Traces of powers of H for six Pauli strings on four qubits

Each site has a spin ½ with Pauli matrices X, Y, Z, and a string is a product of these. From symmetries and four moments of the spectrum, bound the lowest eigenvalue E₀ of
  (a) H = Z₁ + Z₂ − Z₄ − Y₂Z₄ + X₃Z₄ − X₂Z₃X₄
  (b) H = −3Z₁ − 3Z₂ + 3Z₄ + Y₂Z₄ + X₃Z₄ + 3X₂Z₃X₄

Bounds are rounded outwards (lower ones down, upper ones up). Percentages come from the rounded numbers as printed.

(a) Let τ be the trace divided by 16, which picks out the constant term. Then τ(H) = 0 and τ(H²) = 1 + 1 + 1 + 1 + 1 + 1 = 6. The commuting pairs give
  2(Z₁)(Z₂) = 2Z₁Z₂
  2(Z₁)(−Z₄) = −2Z₁Z₄
  2(Z₁)(−Y₂Z₄) = −2Z₁Y₂Z₄
  2(Z₁)(X₃Z₄) = 2Z₁X₃Z₄
  2(Z₁)(−X₂Z₃X₄) = −2Z₁X₂Z₃X₄
  2(Z₂)(−Z₄) = −2Z₂Z₄
  2(Z₂)(X₃Z₄) = 2Z₂X₃Z₄
  2(−Z₄)(−Y₂Z₄) = 2Y₂
  2(−Z₄)(X₃Z₄) = −2X₃
  2(−Y₂Z₄)(X₃Z₄) = −2Y₂X₃
  2(−Y₂Z₄)(−X₂Z₃X₄) = 2Z₂Z₃Y₄
  2(X₃Z₄)(−X₂Z₃X₄) = −2X₂Y₃Y₄
so H² = 6 + 2Z₁Z₂ − 2Z₁Z₄ − 2Z₁Y₂Z₄ + 2Z₁X₃Z₄ − 2Z₁X₂Z₃X₄ − 2Z₂Z₄ + 2Z₂X₃Z₄ + 2Y₂ − 2X₃ − 2Y₂X₃ + 2Z₂Z₃Y₄ − 2X₂Y₃Y₄. Pairing equal strings, τ(H³) = 0 and τ(H⁴) = 6² + 2² + 2² + 2² + 2² + 2² + 2² + 2² + 2² + 2² + 2² + 2² + 2² = 84.

By Samuelson's inequality, a value taken by a fraction w of a list is within √(variance·(1/w − 1)) of its mean. With w = 1/16, E₀ ≥ −√(6·15) = −3√10 ≥ −9.4869.

The string X₁Y₂X₄ anticommutes with every term, so −E₀ is a level of equal multiplicity, and E₀² fills at least 1/8 of the spectrum of H². For H², the variance is τ(H⁴) − τ(H²)². Here the mean is 6 and the variance is 84 − 36 = 48. So E₀² ≤ 6 + √(48·7) = 6 + 4√21, and E₀ ≥ −4.9326.

The best mixed state proportional to (H − b)² has as its energy the lower root of τ(H²)x² − τ(H³)x − τ(H²)². From 6x² − 36 = 0, E₀ ≤ −√6 ≤ −2.4494. To do better, take these blocks side by side (unnormalized, with Z = 1 on ↑):
  |↓⟩ on site 1, with ⟨Z₁⟩ = −1
  −2i|↑↑↑⟩ + |↑↑↓⟩ + 2i|↑↓↑⟩ + |↑↓↓⟩ + 4|↓↑↑⟩ − i|↓↑↓⟩ − 4|↓↓↑⟩ − i|↓↓↓⟩ on sites 2, 3 and 4, with ⟨Z₂⟩ = −6/11, ⟨Z₄⟩ = ⟨Y₂Z₄⟩ = 9/11, ⟨X₃Z₄⟩ = −1, ⟨X₂Z₃X₄⟩ = 6/11
A term's mean is the product of its parts' means in the blocks. This gives ⟨H⟩ = −1 − 6/11 − 9/11 − 9/11 − 1 − 6/11 = −52/11 ≤ −4.7272.

Hence −4.9326 ≤ E₀ ≤ −4.7272, a gap of 4.3% of the trial energy's depth below the spectrum's mean (at 0). Numerically (uncertified) E₀ ≈ −4.7321, so the lower bound has 98% of the slack.

(b) Here τ(H²) = 9 + 9 + 9 + 1 + 1 + 9 = 38. The commuting pairs give
  2(−3Z₁)(−3Z₂) = 18Z₁Z₂
  2(−3Z₁)(3Z₄) = −18Z₁Z₄
  2(−3Z₁)(Y₂Z₄) = −6Z₁Y₂Z₄
  2(−3Z₁)(X₃Z₄) = −6Z₁X₃Z₄
  2(−3Z₁)(3X₂Z₃X₄) = −18Z₁X₂Z₃X₄
  2(−3Z₂)(3Z₄) = −18Z₂Z₄
  2(−3Z₂)(X₃Z₄) = −6Z₂X₃Z₄
  2(3Z₄)(Y₂Z₄) = 6Y₂
  2(3Z₄)(X₃Z₄) = 6X₃
  2(Y₂Z₄)(X₃Z₄) = 2Y₂X₃
  2(Y₂Z₄)(3X₂Z₃X₄) = 6Z₂Z₃Y₄
  2(X₃Z₄)(3X₂Z₃X₄) = 6X₂Y₃Y₄
so H² = 38 + 18Z₁Z₂ − 18Z₁Z₄ − 6Z₁Y₂Z₄ − 6Z₁X₃Z₄ − 18Z₁X₂Z₃X₄ − 18Z₂Z₄ − 6Z₂X₃Z₄ + 6Y₂ + 6X₃ + 2Y₂X₃ + 6Z₂Z₃Y₄ + 6X₂Y₃Y₄. Pairing equal strings, τ(H³) = 0 and τ(H⁴) = 38² + 18² + 18² + 6² + 6² + 18² + 18² + 6² + 6² + 6² + 2² + 6² + 6² = 2996.

With w = 1/16, E₀ ≥ −√(38·15) = −√570 ≥ −23.8747.

The string X₁Y₂X₄ anticommutes with every term, so E₀² fills at least 1/8 of the spectrum of H². Here the mean is 38 and the variance is 2996 − 1444 = 1552. So E₀² ≤ 38 + √(1552·7) = 38 + 4√679, and E₀ ≥ −11.9261.

From 38x² − 1444 = 0, E₀ ≤ −√38 ≤ −6.1644. To do better, start from the state with Z₁ = Z₂ = X₃ = 1, Z₄ = −1. With c = cos θ and s = sin θ, U = exp(iθG/2) has U†PU = cP + i·sPG if P anticommutes with G. Apply U in turn for
  G = X₂Z₃Y₄, c₁ = 15/17, s₁ = −8/17
  G = X₂Z₄, c₂ = 40/41, s₂ = −9/41
Only products of the fixed strings have nonzero means in the starting state, so ⟨Z₁⟩ = 1, ⟨Z₂⟩ = c₁c₂ = 600/697, ⟨Z₄⟩ = −c₁ = −15/17, ⟨Y₂Z₄⟩ = c₁s₂ = −135/697, ⟨X₃Z₄⟩ = −1, ⟨X₂Z₃X₄⟩ = s₁c₂ = −320/697. This gives ⟨H⟩ = −3 − 3·(600/697) + 3·(−15/17) − 135/697 − 1 + 3·(−320/697) = −7528/697 ≤ −10.8005.

Hence −11.9261 ≤ E₀ ≤ −10.8005, a gap of 10% of the trial energy's depth below the spectrum's mean (at 0). Numerically E₀ ≈ −10.9210, so the lower bound has 89% of the slack.